CH⁶⁺ at a bond length of 2.5, lowest π state: from a local energy fitted at a few configurations to a proof

An electron moves around two fixed nuclei on the z axis: A, of charge 6, at z = −1.25, and B, of charge 1, at z = 1.25. Its distances are a from A and b from B. E is the lowest level with angular momentum 1 about the z axis. In atomic units, without the constant Coulomb energy between A and B,
  H = −∇²/2 + V, with V = −6/a − 1/b.
A large variational calculation gives E ≈ −4.89068 (computed), and the continuum for this symmetry starts at 0. The task is to prove a lower bound without a basis set.

Use the prolate spheroidal coordinates λ = 2(a + b)/5 and μ = 2(a − b)/5, and let p = λ² − μ², so that λ ≥ 1, −1 ≤ μ ≤ 1 and V = 4μ/p − 28λ/(5p). The lowest state is unique and has no nodes beyond those that its symmetry forces, so it is χ times a function of λ and μ, where χ = x + iy. As ∇²χ = 0, ∇²(χf) = χΔf, where Δf = ∇²f + 2∇χ·∇f/χ. Then
  |∇λ|² = 16(λ² − 1)/(25p), |∇μ|² = 16(1 − μ²)/(25p), ∇λ·∇μ = 0, Δλ = 64λ/(25p), Δμ = −64μ/(25p).

The local energy of φ = χ exp(−S) is
  W = Hφ/φ = V + ΔS/2 − |∇S|²/2.
For any state ψ of this form, integration by parts gives ⟨ψ|H − W|ψ⟩ = ∫|∇ψ − ψ∇φ/φ|²/2 ≥ 0, so E ≥ inf W (Barta's inequality). Here S must be finite inside the region. It may have cusps, but no kink across a surface, which would add a delta function to W. It is easy to choose the coefficients that maximize the lowest W on a sample of configurations, but that proves nothing, since the optimum tends to push W down wherever it is not sampled. So minimize W numerically to find a counterexample, a simple configuration where W is lower, add it to the sample, and optimize again. The coefficients are rounded one at a time, optimizing the rest again. Rounding can lower W a little. The final bound is a round number just below inf W, and its gap to E comes from the printed numbers. Where W can diverge, the constraint is that its leading coefficient is not negative. Limits are for ε → 0⁺.

Take S = αλ + βμ + γ ln(2 + μ²) + δ ln(0.2 + μ²) + η ln(0.5 + λ), for which
  ∂S/∂λ = α + η/(0.5 + λ),
  ∂S/∂μ = β + 2δμ/(0.2 + μ²) + 2γμ/(2 + μ²),
  ΔS = 64αλ/(25p) − 64βμ/(25p) + 64ηλ/(25p(0.5 + λ)) − 16η(λ² − 1)/(25p(0.5 + λ)²) + 32δ(1 − μ²)/(25p(0.2 + μ²)) − 128δμ²/(25p(0.2 + μ²)) − 64δμ²(1 − μ²)/(25p(0.2 + μ²)²) + 32γ(1 − μ²)/(25p(2 + μ²)) − 128γμ²/(25p(2 + μ²)) − 64γμ²(1 − μ²)/(25p(2 + μ²)²).
The last three terms of S were picked by scanning about 25 simple ones, with constants sized from the variational wave function. That scan already optimized S over all configurations, and proved E ≥ −4.9034 with
  S = 3.895λ + 3.125μ − 0.681 ln(2 + μ²) − 0.08 ln(0.2 + μ²) − 0.16 ln(0.5 + λ).
Here the coefficients are found again from a sample, and the known optimum's gap to E sets how finely to round, and when to stop.

Begin with a sample of typical configurations, drawn at random from the variational wave function and moved to the nearest points of a coarse grid:
  λ = 1.1, μ = −0.5 (0.75 from A): W ≈ −8.5 + 1.46667α + 0.666667β − 0.123457γ − 1.60494δ + 0.889323η − (0.264575α + 0.165359η)² − (0.5β − 0.222222γ − 1.11111δ)²
  λ = 1.25, μ = −1 (on the axis, 0.31 from A): W ≈ −19.5556 + 2.84444α + 2.27556β − 1.51704γ − 3.79259δ + 1.52091η − (0.565685α + 0.323249η)²
  λ = 1.5, μ = 0 (in the midplane): W = −8α²/45 − 8αη/45 − 32β²/225 − 2η²/45 + 64α/75 + 32γ/225 + 64δ/45 + 86η/225 − 56/15
  λ = 1.5, μ = −1 (on the axis, 0.63 from A): W = −0.32α² − 0.32αη − 0.08η² + 1.536α + 1.024β − 256γ/375 − 128δ/75 + 0.688η − 9.92
  λ = 1.25, μ = −0.5 (0.94 from A): W ≈ −6.857 + 1.219α + 0.4876β − 0.0903γ − 1.174δ + 0.6518η − (0.3703α + 0.2116η)² − (0.4276β − 0.1901γ − 0.9503δ)²
  λ = 2, μ = −0.5 (1.9 from A): W ≈ −3.52 + 0.68267α + 0.17067β − 0.031605γ − 0.41086δ + 0.23211η − (0.50596α + 0.20239η)² − (0.25298β − 0.11244γ − 0.56218δ)²

Round 1. The best coefficients for the sample are about η = −0.223, δ = 2, γ = −2.854, β = 5.324 and α = 3.7554, and the lowest W in it is then −4.5674. That is above the computed E, so W must be lower somewhere else.
A counterexample is λ = 1, μ = 1 − ε (at B), where
  εW → 0.64α − 0.64β − 32γ/75 − 16δ/15 + 32η/75 − 0.8.
With these coefficients that is −2.8, so W → −∞. Add it to the sample.

Round 2. The best coefficients for the sample are about η = −0.203, δ = 1.14, γ = −3.92, β = 3.122 and α = 3.8007, and the lowest W in it is then −4.6736. That is above the computed E, so W must be lower somewhere else.
A counterexample is λ = 1, μ = 0.5 (between A and B, 0.63 from B), where
  W ≈ −4.8 + 1.707α − 0.8533β − 0.158γ − 2.054δ + 1.138η − (0.5657β + 0.2514γ + 1.257δ)².
With these coefficients that is −7.83. Add it to the sample.

Round 3. The best coefficients for the sample are about η = −0.2, δ = 0.89, γ = −3.95, β = 2.6715 and α = 3.8118, and the lowest W in it is then −4.6982. That is above the computed E, so W must be lower somewhere else.
A counterexample is λ = 1, μ = ε − 1 (at A), where
  εW → 0.64α + 0.64β − 32γ/75 − 16δ/15 + 32η/75 − 4.8.
With these coefficients that is −0.000021, so W → −∞. Add it to the sample.

Round 4. The best coefficients for the sample are about η = −0.2, δ = 0.89, γ = −3.95, β = 2.6715 and α = 3.8119, and the lowest W in it is then −4.6983. That is above the computed E, so W must be lower somewhere else.
A counterexample is λ = 1, μ = −0.996 (between A and B, 0.0050 from A), where
  W ≈ −1200.4 + 160.321α + 159.679β − 106.238γ − 267.2δ + 106.88η − (0.565685β − 0.376617γ − 0.945327δ)².
With these coefficients that is −6.89. Add it to the sample.

Round 5. The best coefficients for the sample are about η = −0.163, δ = 0.89, γ = −3.95, β = 2.6756 and α = 3.7969, and the lowest W in it is then −4.7002. That is above the computed E, so W must be lower somewhere else.
A counterexample is λ = 1, μ = −0.9 (between A and B, 0.13 from A), where
  W ≈ −48.42 + 6.737α + 6.063β − 3.787γ − 11.19δ + 4.491η − (0.5657β − 0.3624γ − 1.008δ)².
With these coefficients that is −6.54. Add it to the sample.

Round 6. The best coefficients for the sample are about η = 0.64, δ = 0.88, γ = −3.85, β = 2.812 and α = 3.4763, and the lowest W in it is then −4.7463. That is above the computed E, so W must be lower somewhere else.
A counterexample is λ = 1, μ = −0.8 (between A and B, 0.25 from A), where
  W ≈ −24.4444 + 3.55556α + 2.84444β − 1.59902γ − 5.81708δ + 2.37037η − (0.565685β − 0.34284γ − 1.0775δ)².
With these coefficients that is −5.383. Add it to the sample.

Round 7. The best coefficients for the sample are about η = 1.17, δ = 0.847, γ = −3.68, β = 2.9265 and α = 3.2691, and the lowest W in it is then −4.7840. That is above the computed E, so W must be lower somewhere else.
A counterexample is λ = 1, μ = 0.36 (between A and B, 0.80 from B), where
  W ≈ −4.7794 + 1.4706α − 0.52941β + 0.084958γ − 0.74174δ + 0.98039η − (0.56569β + 0.19125γ + 1.2357δ)².
With these coefficients that is −5.308. Add it to the sample.

Round 8. The best coefficients for the sample are about η = 1.13, δ = 0.79, γ = −3.653, β = 2.84 and α = 3.287, and the lowest W in it is then −4.7883. That is above the computed E, so W must be lower somewhere else.
A counterexample is λ = 1.3, μ = −0.8 (0.63 from A), where
  W ≈ −9.981 + 1.5848α + 0.97524β − 0.54824γ − 1.9944δ + 0.81552η − (0.45857α + 0.25476η)² − (0.33123β − 0.20075γ − 0.63092δ)².
With these coefficients that is −5.258. Add it to the sample.

Round 9. The best coefficients for the sample are about η = −0.163, δ = −0.08, γ = −0.685, β = 3.1257 and α = 3.8944, and the lowest W in it is then −4.8980.
A counterexample is λ = 1, μ = −0.6 (between A and B, 0.50 from A), where
  W ≈ −12.5 + 2α + 1.2β − 0.4217γ − 2.898δ + 1.333η − (0.5657β − 0.2876γ − 1.212δ)².
With these coefficients that is −4.9095. Add it to the sample.

Round 10. The best coefficients for the sample are about η = −0.14, δ = −0.079, γ = −0.69, β = 3.126 and α = 3.885, and the lowest W in it is then −4.8997.
A counterexample is λ = 1.4, μ = −0.6 (1.0 from A), where
  W ≈ −6.4 + 1.12α + 0.48β − 0.16869γ − 1.1592δ + 0.53629η − (0.43818α + 0.23062η)² − (0.35777β − 0.18192γ − 0.76665δ)².
With these coefficients that is −4.9061. Add it to the sample.

Round 11. The best coefficients for the sample are about η = −0.16, δ = −0.07, γ = −0.71, β = 3.123 and α = 3.894, and the lowest W in it is then −4.9019.
A counterexample is λ = 1, μ = −0.7 (between A and B, 0.38 from A), where
  W ≈ −16.4706 + 2.5098α + 1.75686β − 0.831926γ − 3.95448δ + 1.6732η − (0.565685β − 0.318056γ − 1.14777δ)².
With these coefficients that is −4.9075. Add it to the sample.

Round 12. The best coefficients for the sample are about η = −0.16, δ = −0.08, γ = −0.682, β = 3.1245 and α = 3.8942, and the lowest W in it is then −4.9024.
A counterexample is λ = 1, μ = −0.65 (between A and B, 0.44 from A), where
  W ≈ −14.1991 + 2.21645α + 1.44069β − 0.60109γ − 3.37615δ + 1.47763η − (0.565685β − 0.303567γ − 1.18135δ)².
With these coefficients that is −4.9036. Add it to the sample.

Round 13. The best coefficients for the sample are about η = −0.15, δ = −0.074, γ = −0.7, β = 3.123 and α = 3.889, and the lowest W in it is then −4.9027.
A counterexample is λ = 1.3, μ = −0.7 (0.75 from A), where
  W ≈ −8.4 + 1.38667α + 0.746667β − 0.353568γ − 1.68066δ + 0.71358η − (0.428952α + 0.238307η)² − (0.368782β − 0.207347γ − 0.748253δ)².
With these coefficients that is −4.9040. Add it to the sample.

Round 14. The best coefficients for the sample are about η = −0.154, δ = −0.08, γ = −0.681, β = 3.125 and α = 3.8907, and the lowest W in it is then −4.9026.
No configuration is much lower now. With S = 3.8907λ + 3.125μ − 0.681 ln(2 + μ²) − 0.08 ln(0.2 + μ²) − 0.154 ln(0.5 + λ), the inequality W ≥ −4.9033, with its denominators cleared, was verified rigorously for all configurations by Bernstein subdivision. That proves E ≥ −4.9033, which leaves a gap of 0.013 to the computed E. This bound is better than the −4.9034 that the scan had already proved. Without rounding, the lowest W in the sample could reach −4.9025 (computed). So no coefficients can give more than about that, and the rest of the gap needs more terms.